The monomer–dimer gas on the kagome lattice with second neighbours

The infinite kagome lattice with second neighbours has sites A, B and C in each cell (r₁,r₂). With a bare letter meaning cell 0, the bonds of type 1 are the translates of A–B, A–B(−1,0), A–C, A–C(0,−1), B–C and B–C(1,−1); those of type 2 are the translates of A–B(0,−1), A–B(−1,1), A–C(−1,0), A–C(1,−1), B–C(1,0) and B–C(0,−1). Dimers cover bonds, no two sharing a site, with activity z on type 1 and 2z on type 2, where z = 1/4. Bound the pressure p = lim (ln Z)/N per site.

Bounds are rounded outwards (lower ones down, upper ones up). Gaps and percentages come from the printed numbers.

By Heilmann–Lieb the matching polynomial's roots are real, with squares x ≤ 4×11 = 44, as a path continues along bonds of total weight at most 11. So p is the mean of g(x) = ½ ln(1 + (1/4)x), whose derivatives alternate in sign. By Godsil, ⟨xᵏ⟩ counts closed walks of length 2k on the tree of self-avoiding paths, each outward step weighted by its activity over z.

From any site, the paths of 1, 2, … steps weigh 12, 124, 1224, 11896, 113976, and the closed walks of 2, 4, … steps 12, 12² + 4×11 + 4×2×10 = 268, 12³ + 2×12×124 + 4×11² + 4×2×10² + 1224 = 7212, then 212620 and 6616692.
With ten rings of 3 bonds per cell, of total weight 30, the mean first departs from that on the tree of all non-reversing paths at k = 3: 7272 − 6×30/3 = 7212.

For k = 0, 1, …, the moments mₖ = ⟨xᵏ⟩ begin 1, 12, 268, 7212, 212620, 6616692, 213388696, 7057597776. The means of (44 − x)xᵏ begin 32, 260, 4580, 104708, 2738588, 77745752.

A Gauss, Radau or Lobatto rule replaces the spectrum by a few weighted nodes with the same moments up to order K, fixing none, one or both ends of x's range as nodes. The others are the roots of a polynomial that is orthogonal under the weight which vanishes at those ends. The rule integrates a Hermite interpolant of g, whose remainder has one sign, so rules with a node at 0 give lower bounds and the others upper bounds.
K = 1: Lobatto gives (8/11) g(0) + (3/11) g(44), so p ≥ 0.338.
   Gauss gives g(12), so p ≤ 0.694.
K = 2: Radau gives (31/67) g(0) + (36/67) g(67/3), so p ≥ 0.506.
   Radau gives (256/287) g(65/8) + (31/287) g(44) ≈ 0.495 + 0.134, so p ≤ 0.629.
K = 3: Lobatto gives (987/2519) g(0) + 0.5594 g(229/13) + (184/3773) g(44) ≈ 0 + 0.4719 + 0.0606, so p ≥ 0.532.
   Gauss, from the roots of 31x² − 999x + 3680, gives 0.67324 g(4.2421) + 0.3268 g(27.98) ≈ 0.2434 + 0.3397, so p ≤ 0.584.
K = 4: Radau, from the roots of 115x² − 4833x + 38822, gives 0.3000 g(0) + 0.4829 g(10.82) + 0.2171 g(31.21) ≈ 0 + 0.316 + 0.236, so p ≥ 0.552.
   Radau, from the roots of 1645x² − 44997x + 130160, gives 0.6030 g(3.288) + 0.3737 g(24.07) + 0.02326 g(44) ≈ 0.181 + 0.364 + 0.029, so p ≤ 0.574.
K = 5: Lobatto, from the roots of 65080x² − 2421565x + 16447581, gives 0.26915 g(0) + 0.45720 g(8.9402) + 0.26241 g(28.269) + 0.011238 g(44) ≈ 0 + 0.26839 + 0.27393 + 0.01396, so p ≥ 0.5562.
   Gauss, from the roots of 15528x³ − 802093x² + 10060125x − 17748512, gives 0.48896 g(2.1023) + 0.35638 g(16.40) + 0.154663 g(33.1524) ≈ 0.1033 + 0.2903 + 0.1724, so p ≤ 0.5660.

Gaps are relative to the last row's midpoint, p ≈ 0.562.
K | p ≥ | p ≤ | gap/p
6 | 0.5598 | 0.5643 | 0.80%
7 | 0.5606 | 0.5627 | 0.37%
8 | 0.56134 | 0.56232 | 0.17%
9 | 0.56150 | 0.56197 | 0.084%
These rules and 9 exact moments took 1 s. The Mayer series begins 3/2 − 67/16 + 601/32 − 53155/512 ≈ −87.72, with growing terms. At K = 8, knowing only x ≤ 88 gives p ≤ 0.56250, and having no ceiling p ≤ 0.56266, which multiply the gap by 1.2 and 1.3.

The covered share of the sites is ρ = ⟨zx/(1 + zx)⟩. Its derivatives in x alternate too, and the rules without the top node are Padé approximants. These are the first few.
ρ ≤ 12z/(1 + 12z) = 0.7500
ρ ≥ 36z/(3 + 67z) ≥ 0.4556
ρ ≤ (372z + 3680z²)/(31 + 999z + 3680z²) ≤ 0.6325
ρ ≥ (1380z + 27176z²)/(115 + 4833z + 38822z²) ≥ 0.5449
ρ ≤ (186336z + 5463612z² + 17748512z³)/(15528 + 802093z + 10060125z² + 17748512z³) ≤ 0.5930
K = 9 gives 0.5751 ≤ ρ ≤ 0.5781. The Bethe approximation, which ignores rings, gives p ≈ 0.5630, and that lies 0.18% of p above the upper bound.